A ring of 20 squares around 1/10 of a flux quantum

A B C D E F G
H I J ○ K L M
N O P Q R S T

A flux f = 1/10 threads the hole ○, and the lettered unit squares are field-free, with Neumann walls. Bound the lowest eigenvalue λ₁ of the continuum magnetic Laplacian.

Bounds, including those on the difference between two levels, are rounded outwards (lower ones down, upper ones up). Gaps and that difference come from the printed bounds.

For an upper bound, let ψ have constant modulus, and let its phase change only across the strips from the hole to the outside: D and Q of length 1; HIJ and KLM of length 3. They add like resistors, to Σ1/length = 8/3, so λ₁ ≤ (π/5)²/(20×8/3) ≤ 0.00741.

From below, split ψ into its means on the squares and a remainder, which costs at least π². That gives 1/λ₁ ≤ 1/a + 1/π², where a is the lowest level of the squares' graph Laplacian, with the phase π/5 on PQ. Less 0.00302, that matrix has these Gaussian pivots:

square | neighbours | diagonal | pivot
A | B H | 1.99698 | 1.997
B | A C I | 2.99698 | 2.496
C | B D J | 2.99698 | 2.596
D | C E | 1.99698 | 1.612
E | D F K | 2.99698 | 2.377
F | E G L | 2.99698 | 2.576
G | F M | 1.99698 | 1.609
H | A I N | 2.99698 | 2.375
I | B H J O | 3.99698 | 2.867
J | C I P | 2.99698 | 1.936
K | E L R | 2.99698 | 2.478
L | F K M S | 3.99698 | 2.924
M | G L T | 2.99698 | 1.799
N | H O | 1.99698 | 1.441
O | I N P | 2.99698 | 1.469
P | J O Q | 2.99698 | 1.214
Q | P R | 1.99698 | 1.173
R | K Q S | 2.99698 | 1.483
S | L R T | 2.99698 | 1.420
T | M S | 1.99698 | 4.2×10⁻⁵

All 20 are positive, so a > 0.00302 and λ₁ ≥ 0.00301. On Crouzeix–Raviart triangles of diameter h:

h | edges | Liu's bound | linear Ritz | gap/Ritz | time
1 | 132 | 0.00326 | 0.00415 | 21% | 20 ms
1/2 | 504 | 0.00348 | 0.00385 | 9.6% | 40 ms
1/4 | 1968 | 0.00358 | 0.00373 | 4.0% | 80 ms
1/8 | 7776 | 0.003629 | 0.003686 | 1.5% | 0.3 s

Given Liu's bound on a higher level, Lehmann–Goerisch with quartic elements encloses two.

f | graph bound | given | λ₁ | λ₂ | strips' bound
1/16 | 0.00117 | λ₃ ≥ 0.867 | 0.001434 to 0.001435 | 0.1614 to 0.1615 | 3π²/10240 ≤ 0.00290
1/10 | 0.00301 | λ₃ ≥ 0.867 | 0.003657 to 0.003658 | 0.1587 to 0.1589 | 3π²/4000 ≤ 0.00741
1/8 | 0.00469 | λ₃ ≥ 0.868 | 0.005694 to 0.005696 | 0.1563 to 0.1564 | 3π²/2560 ≤ 0.0116
1/4 | 0.0183 | λ₃ ≥ 0.869 | 0.02211 to 0.02212 | 0.1373 to 0.1374 | 3π²/640 ≤ 0.0463
3/8 | 0.0395 | λ₃ ≥ 0.871 | 0.04727 to 0.04729 | 0.1096 to 0.1097 | 27π²/2560 ≤ 0.105
7/16 | 0.0522 | λ₃ ≥ 0.873 | 0.06216 to 0.06217 | 0.09392 to 0.09394 | 147π²/10240 ≤ 0.142
1/2 | 0.0658 | λ₃ ≥ 0.874 | 0.0779054 to 0.0779079 | 0.0779054 to 0.0779079 | 3π²/160 ≤ 0.186

At f = 1/2 they differ by at most 0.004%.